What an optimal T2′ certificate looks like

Example 1: the molecule CH₄OS (SMILES OCS), in 6-31G

The molecule CH₄OS (SMILES OCS). Its nuclei are fixed at these points, in Å:
O −0.061 0.378 1.565
C −0.041 −0.598 0.591
S 0.074 0.085 −1.119
H4 0.769 0.872 1.556
H5 0.815 −1.276 0.674
H6 −0.972 −1.159 0.671
H7 −1.063 0.772 −1.066
We keep 20 electrons in 32 localized RHF/6-31G orbitals, and freeze 14 core electrons. Filled in Hartree–Fock: 1 = sp(O), 2 = p(O), 3 = σ(O–C), 4 = σ(O–H4), 5 = σ(C–S), 6 = σ(C–H5), 7 = σ(C–H6), 8 = sp(S), 9 = p(S), 10 = σ(S–H7). Empty: 11 = σ*(O–C), 12 = σ*(O–H4), 13 = σ*(C–S), 14 = σ*(C–H5), 15 = σ*(C–H6), 16 = σ*(S–H7). Outer (empty, and beyond the valence shells): 17–20 = s, px, py, pz on O; 21–24 = s, px, py, pz on C; 25–28 = s, px, py, pz on S; 29 = s on H4; 30 = s on H5; 31 = s on H6; 32 = s on H7.

H is the Hamiltonian in these orbitals, defined by its integrals rounded to doubles, and E₀ is its lowest singlet energy, in this finite basis and not the continuum. Energies are in millihartree, measured from the Hartree–Fock energy, rounded to −512.45973 hartree. Hartree–Fock means the solution that our iterations reach, which need not be the lowest. Bounds are proved, rounding errors included, and other numbers are only computed. The bounds are rounded outwards, and the windows between them come from the printed numbers. A solve can stop short of its optimum, usually by under 0.1 millihartree, so two solves of the same program can differ slightly.

A lower bound L comes from a semidefinite program that writes H − L as a sum of squares, plus terms that vanish at this electron number and spin. The P, Q and G conditions supply the squares O†O in which O is a sum of terms a_p a_q (P), of terms a†_p a†_q (Q), or of terms a†_p a_q and a constant (G). The T2′ condition supplies (C + u)†(C + u) + (C + v)(C + v)†, whose three-body parts cancel. Here C is a sum of cubic terms a†_p a_q a_r, and u and v are sums of single annihilators. We use the doublet part of T2′, in which C has spin ½ and is a sum of terms E_pq a_r, where E_pq = a†_p↑ a_q↑ + a†_p↓ a_q↓. The dual program minimizes the energy over one- and two-electron density matrices that give the vanishing terms a zero mean and no allowed square a negative one. No real state need have these relaxed density matrices. A square's mean is a quadratic form in its coefficients, so each condition says that this form's matrix has no negative eigenvalue. To write it, we normal-order the terms with respect to Hartree–Fock, and count distinct products of spin-orbital operators as orthonormal.

An upper bound comes from a trial state, for which we try two or more choices of orbitals and starting point, suggested by a rough solve with T2′, and keep the most promising. Apart from the bound, we compute the state's second-order perturbation correction, from a random sample of its terms if there are too many to sum. After the rough solve, each solve starts near the trial state's density matrices or from an earlier solution, so a relaxed value that hardly affects the lower bound can stay too close to the trial state's.

A selected-CI trial state of about 1 million determinants in localized orbitals gives E₀ ≤ −294.2, and second-order perturbation theory would lower its energy by 5.2. P, Q and G give E₀ ≥ −389.3, so the window between the bounds is 95.1 wide. Adding T2′ gives E₀ ≥ −302.8, a window of 8.6.

Where the energy is. The pair energy of two occupied orbitals is the mean of the terms of H that move an electron from each into the empty orbitals.
pair (a selection) | in the trial state | relaxed, with P, Q and G | relaxed, with T2′ too
1,2: sp(O), p(O) | −13.6 | −16.8 | −14.2
2,3: p(O), σ(O–C) | −15.0 | −18.7 | −15.6
2,4: p(O), σ(O–H4) | −13.8 | −17.0 | −14.4
3,3: σ(O–C), σ(O–C) | −17.1 | −22.2 | −17.4
5,5: σ(C–S), σ(C–S) | −14.6 | −18.9 | −14.9
6,6: σ(C–H5), σ(C–H5) | −18.5 | −24.6 | −18.9
7,7: σ(C–H6), σ(C–H6) | −18.5 | −24.4 | −18.9
10,10: σ(S–H7), σ(S–H7) | −17.1 | −20.2 | −17.4

Where the slack is. The certificate isn't unique, since a conserved quantity such as N̂ times an annihilator can be moved between C and u and v. We move all of those out of C, which makes its coefficients traceless. A block's weight is the sum of its squared coefficients, its rank counts its orthogonal squares that weigh over 1 millihartree, and its slack is the mean of its squares in the trial state. The slacks add up to the window, apart from rounding. A spin multiplet of squares counts once in the rank, and in full in the weight. With T2′, the ranks can depend on how many squares our solver starts with, and need not be what the optimum requires. With P, Q and G alone:
block | rank | weight | slack
singlet P | 237 | 13000 | 7.73
triplet P | 172 | 27000 | 9.18
singlet Q | 32 | 2900 | 6.93
triplet Q | 6 | 660 | 1.56
singlet G | 226 | 36000 | 53.39
triplet G | 136 | 16000 | 16.25
With T2′:
block | rank | weight | slack
singlet P | 90 | 6200 | 0.12
triplet P | 67 | 4100 | 0.01
singlet Q | 5 | 470 | 0.07
triplet Q | 0 | under 1 | 0.00
singlet G | 19 | 2400 | 1.20
triplet G | 15 | 390 | 0.01
T2′ | 34 | 44000 | 7.10

Dressed annihilators. The Hartree–Fock state is annihilated by a_s if s is empty and by a†_s if s is filled. So call a_s the leading term of s, in u if s is empty and in v if it is filled. Let Z be the Gram matrix of the T2′ squares' coefficients, shared equally between the two spins, and let W be its block on the leading terms. Column s of Z W⁻¹ defines a square τ_s with the coefficient 1 on the leading term of s and 0 on the other leading terms. With no repulsion, W could be f − μ on the empty orbitals and μ − f on the filled ones, for the Fock matrix f and a Fermi level μ. The table compares them, for the valence orbitals and one outer orbital of each type. It then gives, in thousandths, the trial state's mean of the leading term's square alone (n_s or 1 − n_s, for one spin), its mean of τ_s, and the mean of τ_s at the relaxed density matrices of P, Q and G, where a negative value is a violation. We start the solver with each W_ss near |f_ss − μ|. We stop it once the bound has settled, so a W_ss that hardly affects the bound can still be well off its optimal value.
orbital (a selection) | f_ss | W_ss | leading term alone | τ_s | τ_s, relaxed
1 sp(O) | −755 | 434 | 9.4 | 0.44 | −4.1
2 p(O) | −529 | 223 | 11.2 | 0.56 | 0.5
3 σ(O–C) | −982 | 665 | 15.4 | 0.44 | −8.1
4 σ(O–H4) | −984 | 682 | 13.3 | 0.31 | −4.9
5 σ(C–S) | −695 | 442 | 19.0 | 0.59 | −9.9
6 σ(C–H5) | −725 | 460 | 14.0 | 0.44 | −7.7
7 σ(C–H6) | −719 | 455 | 13.9 | 0.44 | −7.8
8 sp(S) | −668 | 434 | 9.3 | 0.42 | −6.7
9 p(S) | −388 | 172 | 8.7 | 0.59 | −1.7
10 σ(S–H7) | −712 | 482 | 14.5 | 0.31 | −5.7
11 σ*(O–C) | 549 | 342 | 15.5 | 0.52 | −9.4
12 σ*(O–H4) | 538 | 361 | 12.4 | 0.32 | −2.7
13 σ*(C–S) | 296 | 156 | 21.4 | 0.77 | −12.5
14 σ*(C–H5) | 585 | 417 | 11.6 | 0.30 | −4.3
15 σ*(C–H6) | 592 | 422 | 11.1 | 0.27 | −3.7
16 σ*(S–H7) | 364 | 243 | 14.8 | 0.35 | −4.5
17 outer s(O) | 1813 | 1588 | 2.8 | 0.09 | −0.7
18 outer px(O) | 1337 | 1133 | 4.5 | 0.13 | −1.0
21 outer s(C) | 1296 | 1123 | 0.9 | 0.08 | −0.4
22 outer px(C) | 834 | 701 | 2.3 | 0.16 | −1.8
25 outer s(S) | 562 | 461 | 3.6 | 0.16 | −1.0
26 outer px(S) | 532 | 441 | 3.0 | 0.16 | −0.8
29 outer s(H4) | 935 | 773 | 0.9 | 0.09 | −0.3

Off the diagonal:
orbitals (a selection) | f_st | W_st
1,4 (occupied) | −237 | 214
3,4 (occupied) | −229 | 197
1,3 (occupied) | −225 | 196
8,10 (occupied) | −177 | 162
15,31 (empty) | 401 | 340
14,30 (empty) | 395 | 336
12,29 (empty) | 386 | 323
16,32 (empty) | 314 | 263

Double excitations. If the state has the amplitude t on the excitation i↑ j↓ → a↑ b↓, then to first order τ_a needs the term −t E_bj a_i and τ_i the term t E_jb a_a, in order to vanish on it. First-order perturbation theory with the diagonal of f gives t = −(ai|bj)/Δ, where Δ = f_aa + f_bb − f_ii − f_jj. The trial state's counterpart is ⟨a†_a↑ a†_b↓ a_j↓ a_i↑⟩.
i,j → a,b (a selection) | (ai|bj) | Δ | first-order t | trial state | coefficient in τ_a | in τ_i
2,2 → 19,19: p(O), p(O) → outer py(O), outer py(O) | 70 | 3706 | −0.019 | −0.021 | 0.022 | −0.014
2,2 → 20,20: p(O), p(O) → outer pz(O), outer pz(O) | 73 | 3628 | −0.020 | −0.022 | 0.023 | −0.014
3,3 → 11,11: σ(O–C), σ(O–C) → σ*(O–C), σ*(O–C) | 180 | 3062 | −0.059 | −0.073 | 0.068 | −0.072
3,4 → 11,12: σ(O–C), σ(O–H4) → σ*(O–C), σ*(O–H4) | 70 | 3053 | −0.023 | −0.022 | 0.020 | −0.023
4,4 → 12,12: σ(O–H4), σ(O–H4) → σ*(O–H4), σ*(O–H4) | 183 | 3044 | −0.060 | −0.077 | 0.066 | −0.071
5,5 → 13,13: σ(C–S), σ(C–S) → σ*(C–S), σ*(C–S) | 131 | 1982 | −0.066 | −0.092 | 0.090 | −0.091
5,6 → 13,14: σ(C–S), σ(C–H5) → σ*(C–S), σ*(C–H5) | 47 | 2301 | −0.020 | −0.022 | 0.024 | −0.023
5,7 → 13,15: σ(C–S), σ(C–H6) → σ*(C–S), σ*(C–H6) | 46 | 2302 | −0.020 | −0.022 | 0.024 | −0.023
6,6 → 30,30: σ(C–H5), σ(C–H5) → outer s(H5), outer s(H5) | 73 | 3194 | −0.023 | −0.025 | 0.022 | −0.020
7,7 → 15,15: σ(C–H6), σ(C–H6) → σ*(C–H6), σ*(C–H6) | 159 | 2622 | −0.061 | −0.082 | 0.077 | −0.068
7,7 → 31,31: σ(C–H6), σ(C–H6) → outer s(H6), outer s(H6) | 72 | 3200 | −0.022 | −0.024 | 0.021 | −0.019
8,8 → 13,13: sp(S), sp(S) → σ*(C–S), σ*(C–S) | 41 | 1928 | −0.021 | −0.027 | 0.024 | −0.035
8,8 → 16,16: sp(S), sp(S) → σ*(S–H7), σ*(S–H7) | 46 | 2064 | −0.022 | −0.030 | 0.031 | −0.037
8,10 → 16,16: sp(S), σ(S–H7) → σ*(S–H7), σ*(S–H7) | −16 | 2108 | 0.008 | 0.025 | −0.026 | 0.026
9,9 → 25,25: p(S), p(S) → outer s(S), outer s(S) | 38 | 1900 | −0.020 | −0.026 | 0.028 | −0.022
9,9 → 27,27: p(S), p(S) → outer py(S), outer py(S) | 44 | 1856 | −0.024 | −0.028 | 0.028 | −0.017
10,10 → 16,16: σ(S–H7), σ(S–H7) → σ*(S–H7), σ*(S–H7) | 140 | 2152 | −0.065 | −0.094 | 0.083 | −0.088

Other terms. These are the largest coefficients of E_pq a_r in some of the τ_s. Before each we give the integral (sr|pq), to which its product with a†_s contributes.

τ_3, led by σ(O–C):
p,q,r | (sr|pq) | coefficient
1,1,11: sp(O), sp(O), σ*(O–C) | 173 | −0.11
2,2,11: p(O), p(O), σ*(O–C) | 169 | −0.10
20,20,11: outer pz(O), outer pz(O), σ*(O–C) | 133 | −0.10
19,19,11: outer py(O), outer py(O), σ*(O–C) | 123 | −0.09
12,12,11: σ*(O–H4), σ*(O–H4), σ*(O–C) | 123 | −0.09
4,4,11: σ(O–H4), σ(O–H4), σ*(O–C) | 148 | −0.09
18,18,11: outer px(O), outer px(O), σ*(O–C) | 116 | −0.08
17,17,11: outer s(O), outer s(O), σ*(O–C) | 98 | −0.08

τ_5, led by σ(C–S):
p,q,r | (sr|pq) | coefficient
8,8,13: sp(S), sp(S), σ*(C–S) | −95 | 0.15
28,28,13: outer pz(S), outer pz(S), σ*(C–S) | −57 | 0.14
16,16,13: σ*(S–H7), σ*(S–H7), σ*(C–S) | −67 | 0.13
9,9,13: p(S), p(S), σ*(C–S) | −75 | 0.13
27,27,13: outer py(S), outer py(S), σ*(C–S) | −55 | 0.13
10,10,13: σ(S–H7), σ(S–H7), σ*(C–S) | −69 | 0.13
25,25,13: outer s(S), outer s(S), σ*(C–S) | −47 | 0.12
26,26,13: outer px(S), outer px(S), σ*(C–S) | −49 | 0.12

τ_6, led by σ(C–H5):
p,q,r | (sr|pq) | coefficient
30,30,6: outer s(H5), outer s(H5), σ(C–H5) | 493 | −0.19
30,14,30: outer s(H5), σ*(C–H5), outer s(H5) | −73 | 0.16
30,30,14: outer s(H5), outer s(H5), σ*(C–H5) | −112 | 0.16
14,14,6: σ*(C–H5), σ*(C–H5), σ(C–H5) | 637 | −0.16
6,6,6: σ(C–H5), σ(C–H5), σ(C–H5) | 696 | −0.11
30,14,14: outer s(H5), σ*(C–H5), σ*(C–H5) | −31 | 0.11
14,30,6: σ*(C–H5), outer s(H5), σ(C–H5) | 127 | −0.08
14,6,14: σ*(C–H5), σ(C–H5), σ*(C–H5) | 158 | −0.07

How the squares rebuild H. The term a†_s↑ a†_p↓ a_q↓ a_r↑ has the coefficient (sr|pq) in H. The T2′ squares supply it through products of a cubic term with a single operator from u or v, which can carry any of the four indices, and through products of two cubic terms. Up to rounding, the parts in each row add up to the integral.
integral (a selection) | value | single s | single r | single p | single q | two cubic terms | P | Q and G
(1,2|1,2) | 92 | 13 | 7 | 13 | 7 | 1 | 0 | 52
(1,2|17,19) | −45 | −14 | −9 | −6 | −10 | −5 | 0 | 0
(3,11|3,11) | 180 | 44 | 27 | 44 | 27 | 5 | 2 | 31
(4,12|4,12) | 183 | 44 | 31 | 44 | 31 | −4 | 9 | 29
(6,30|14,30) | −73 | −15 | −20 | 1 | −24 | 3 | −17 | −1
(8,9|8,9) | 80 | 16 | 7 | 16 | 7 | 0 | 0 | 34
(8,9|25,27) | 42 | 22 | 8 | 3 | 3 | 5 | 0 | 0
(10,32|16,32) | −76 | −14 | −25 | 0 | −23 | 3 | −16 | 0
(12,29|12,29) | 98 | −3 | 9 | −3 | 9 | −8 | 93 | 2
(16,32|16,32) | 89 | 1 | 9 | 1 | 9 | −4 | 73 | 0

Example 2: methanethiol with its S–H6 bond stretched to 2.30 Å, in 6-31G

The definitions and methods carry over from above, with every symbol now referring to this example.

Methanethiol (CH₄S, SMILES CS), with its S–H6 bond stretched from 1.33 to 2.30 Å. Its nuclei are fixed at these points, in Å:
C −0.021 −1.164 0
S −0.123 0.655 0
H3 0.493 −1.501 −0.895
H4 −1.043 −1.527 0
H5 0.493 −1.501 0.895
H6 2.146 1.031 0
We keep 14 electrons in 24 localized RHF/6-31G orbitals, and freeze 12 core electrons. Filled in Hartree–Fock: 1 = σ(C–S), 2 = σ(C–H3), 3 = σ(C–H4), 4 = σ(C–H5), 5 = s(S), 6 = pz(S), 7 = σ(S–H6). Empty: 8 = σ*(C–S), 9 = σ*(C–H3), 10 = σ*(C–H4), 11 = σ*(C–H5), 12 = σ*(S–H6). Outer (empty, and beyond the valence shells): 13–16 = s, px, py, pz on C; 17–20 = s, px, py, pz on S; 21 = s on H3; 22 = s on H4; 23 = s on H5; 24 = s on H6.

Energies are in millihartree, measured from the Hartree–Fock energy, rounded to −437.52427 hartree.

A selected-CI trial state of about 1 million determinants in natural orbitals gives E₀ ≤ −221.6, and second-order perturbation theory would lower its energy by 0.81. P, Q and G give E₀ ≥ −277.1, so the window between the bounds is 55.5 wide. Adding T2′ gives E₀ ≥ −224.1, a window of 2.5.

Where the energy is.
pair (a selection) | in the trial state | relaxed, with P, Q and G | relaxed, with T2′ too
1,1: σ(C–S), σ(C–S) | −14.3 | −18.1 | −14.5
1,3: σ(C–S), σ(C–H4) | −7.5 | −10.2 | −7.7
2,2: σ(C–H3), σ(C–H3) | −18.1 | −23.3 | −18.4
3,3: σ(C–H4), σ(C–H4) | −17.9 | −23.2 | −18.2
3,4: σ(C–H4), σ(C–H5) | −7.2 | −9.5 | −7.3
5,5: s(S), s(S) | −6.7 | −10.8 | −6.9
7,7: σ(S–H6), σ(S–H6) | −50.7 | −50.4 | −50.7

Where the slack is. With P, Q and G alone:
block | rank | weight | slack
singlet P | 150 | 11000 | 5.40
triplet P | 107 | 20000 | 5.94
singlet Q | 20 | 1700 | 4.83
triplet Q | 2 | 100 | 0.32
singlet G | 121 | 21000 | 28.71
triplet G | 75 | 11000 | 10.17
With T2′:
block | rank | weight | slack
singlet P | 64 | 5300 | 0.05
triplet P | 46 | 3000 | 0.01
singlet Q | 3 | 360 | 0.05
triplet Q | 0 | under 1 | 0.00
singlet G | 18 | 1500 | 0.25
triplet G | 10 | 230 | 0.00
T2′ | 26 | 29000 | 1.97

Dressed annihilators. Here W is nearly singular, so in forming the τ_s we don't count the leading term of 12.
orbital (a selection) | f_ss | W_ss | leading term alone | τ_s | τ_s, relaxed
1 σ(C–S) | −692 | 335 | 20.1 | 0.34 | −9.7
2 σ(C–H3) | −695 | 336 | 14.6 | 0.25 | −6.5
3 σ(C–H4) | −703 | 348 | 15.6 | 0.29 | −9.0
4 σ(C–H5) | −695 | 336 | 14.6 | 0.25 | −6.5
5 s(S) | −755 | 394 | 13.1 | 0.25 | −7.5
6 pz(S) | −383 | 44 | 8.4 | 0.58 | 13.6
7 σ(S–H6) | −406 | 140 | 140.1 | 0.49 | −10.2
8 σ*(C–S) | 309 | 257 | 20.7 | 0.31 | −11.2
9 σ*(C–H3) | 607 | 528 | 11.3 | 0.10 | −3.6
10 σ*(C–H4) | 600 | 516 | 11.3 | 0.10 | −3.0
11 σ*(C–H5) | 607 | 528 | 11.3 | 0.10 | −3.6
12 σ*(S–H6) | 25 | 40 | 143.3 | – | –
13 outer s(C) | 1309 | 1216 | 0.9 | 0.02 | −0.3
14 outer px(C) | 759 | 719 | 2.5 | 0.05 | −1.4
17 outer s(S) | 546 | 524 | 4.2 | 0.07 | −1.0
18 outer px(S) | 606 | 573 | 2.8 | 0.06 | −2.0
21 outer s(H3) | 882 | 817 | 1.3 | 0.03 | −0.1

Off the diagonal:
orbitals (a selection) | f_st | W_st
1,5 (occupied) | −197 | 168
2,4 (occupied) | −103 | 93
1,3 (occupied) | −101 | 86
1,4 (occupied) | −97 | 83
10,22 (empty) | 400 | 333
12,24 (empty) | 167 | 112
8,15 (empty) | −161 | −113
10,14 (empty) | 150 | 108

Double excitations.
i,j → a,b (a selection) | (ai|bj) | Δ | first-order t | trial state | coefficient in τ_a | in τ_i
1,1 → 8,8: σ(C–S), σ(C–S) → σ*(C–S), σ*(C–S) | 131 | 2002 | −0.065 | −0.092 | 0.089 | −0.088
1,5 → 8,8: σ(C–S), s(S) → σ*(C–S), σ*(C–S) | −14 | 2065 | 0.007 | 0.024 | −0.025 | 0.024
2,2 → 21,21: σ(C–H3), σ(C–H3) → outer s(H3), outer s(H3) | 73 | 3154 | −0.023 | −0.025 | 0.023 | −0.017
3,1 → 10,8: σ(C–H4), σ(C–S) → σ*(C–H4), σ*(C–S) | 45 | 2304 | −0.020 | −0.022 | 0.022 | −0.011
3,3 → 10,10: σ(C–H4), σ(C–H4) → σ*(C–H4), σ*(C–H4) | 156 | 2606 | −0.060 | −0.081 | 0.077 | −0.060
3,3 → 22,22: σ(C–H4), σ(C–H4) → outer s(H4), outer s(H4) | 73 | 3162 | −0.023 | −0.024 | 0.022 | −0.018
4,1 → 11,8: σ(C–H5), σ(C–S) → σ*(C–H5), σ*(C–S) | 44 | 2303 | −0.019 | −0.021 | 0.021 | −0.013
4,4 → 11,11: σ(C–H5), σ(C–H5) → σ*(C–H5), σ*(C–H5) | 157 | 2604 | −0.060 | −0.082 | 0.076 | −0.064
5,5 → 8,8: s(S), s(S) → σ*(C–S), σ*(C–S) | 46 | 2128 | −0.022 | −0.029 | 0.030 | −0.036
5,5 → 12,12: s(S), s(S) → σ*(S–H6), σ*(S–H6) | 51 | 1560 | −0.033 | −0.027 | – | −0.051
5,5 → 17,17: s(S), s(S) → outer s(S), outer s(S) | 46 | 2602 | −0.018 | −0.022 | 0.021 | −0.016
5,6 → 17,20: s(S), pz(S) → outer s(S), outer pz(S) | 43 | 2232 | −0.019 | −0.024 | 0.024 | −0.015
5,7 → 12,12: s(S), σ(S–H6) → σ*(S–H6), σ*(S–H6) | −10 | 1211 | 0.008 | 0.051 | – | 0.057
6,6 → 17,17: pz(S), pz(S) → outer s(S), outer s(S) | 29 | 1858 | −0.016 | −0.021 | 0.022 | −0.017
6,6 → 20,20: pz(S), pz(S) → outer pz(S), outer pz(S) | 65 | 1862 | −0.035 | −0.044 | 0.042 | −0.017
7,3 → 12,12: σ(S–H6), σ(C–H4) → σ*(S–H6), σ*(S–H6) | 5 | 1159 | −0.004 | −0.028 | – | −0.029
7,7 → 12,12: σ(S–H6), σ(S–H6) → σ*(S–H6), σ*(S–H6) | 154 | 862 | −0.179 | −0.327 | – | −0.339

Other terms.

τ_1, led by σ(C–S):
p,q,r | (sr|pq) | coefficient
5,5,8: s(S), s(S), σ*(C–S) | −100 | 0.16
6,6,8: pz(S), pz(S), σ*(C–S) | −80 | 0.15
19,19,8: outer py(S), outer py(S), σ*(C–S) | −57 | 0.14
20,20,8: outer pz(S), outer pz(S), σ*(C–S) | −57 | 0.14
17,17,8: outer s(S), outer s(S), σ*(C–S) | −50 | 0.14
18,18,8: outer px(S), outer px(S), σ*(C–S) | −56 | 0.13
12,12,8: σ*(S–H6), σ*(S–H6), σ*(C–S) | −52 | 0.12
15,15,8: outer py(C), outer py(C), σ*(C–S) | 97 | −0.12

τ_7, led by σ(S–H6):
p,q,r | (sr|pq) | coefficient
24,24,12: outer s(H6), outer s(H6), σ*(S–H6) | −182 | 0.47
7,12,12: σ(S–H6), σ*(S–H6), σ*(S–H6) | 154 | −0.34
24,24,7: outer s(H6), outer s(H6), σ(S–H6) | 405 | −0.27
7,7,12: σ(S–H6), σ(S–H6), σ*(S–H6) | −38 | 0.26
12,12,12: σ*(S–H6), σ*(S–H6), σ*(S–H6) | −46 | 0.26
12,7,12: σ*(S–H6), σ(S–H6), σ*(S–H6) | 154 | −0.22
12,12,7: σ*(S–H6), σ*(S–H6), σ(S–H6) | 409 | −0.21
7,12,7: σ(S–H6), σ*(S–H6), σ(S–H6) | −38 | 0.19

τ_11, led by σ*(C–H5):
p,q,r | (sr|pq) | coefficient
11,4,4: σ*(C–H5), σ(C–H5), σ(C–H5) | 157 | 0.08
4,4,11: σ(C–H5), σ(C–H5), σ*(C–H5) | 634 | 0.07
23,4,23: outer s(H5), σ(C–H5), outer s(H5) | −74 | −0.06
23,23,11: outer s(H5), outer s(H5), σ*(C–H5) | 491 | 0.05
23,23,4: outer s(H5), outer s(H5), σ(C–H5) | −115 | −0.05
16,11,11: outer pz(C), σ*(C–H5), σ*(C–H5) | −56 | −0.04
2,2,4: σ(C–H3), σ(C–H3), σ(C–H5) | 97 | 0.04
4,4,4: σ(C–H5), σ(C–H5), σ(C–H5) | −2 | −0.04

How the squares rebuild H.
integral (a selection) | value | single s | single r | single p | single q | two cubic terms | P | Q and G
(2,9|2,9) | 157 | 21 | 44 | 21 | 44 | −4 | 15 | 17
(2,21|9,21) | −74 | −11 | −24 | 0 | −26 | 3 | −15 | −1
(3,10|3,10) | 156 | 20 | 43 | 20 | 43 | −3 | 14 | 17
(5,6|5,6) | 93 | 10 | 3 | 10 | 3 | 1 | 0 | 66
(5,6|17,20) | 59 | 28 | 5 | 8 | 9 | 9 | 0 | 0
(7,12|24,12) | −85 | −16 | −4 | −17 | −1 | −11 | −36 | −1
(8,15|8,15) | 62 | 0 | 23 | 0 | 23 | 4 | 8 | 4
(12,24|12,24) | 106 | 1 | 51 | 1 | 51 | −2 | 4 | 0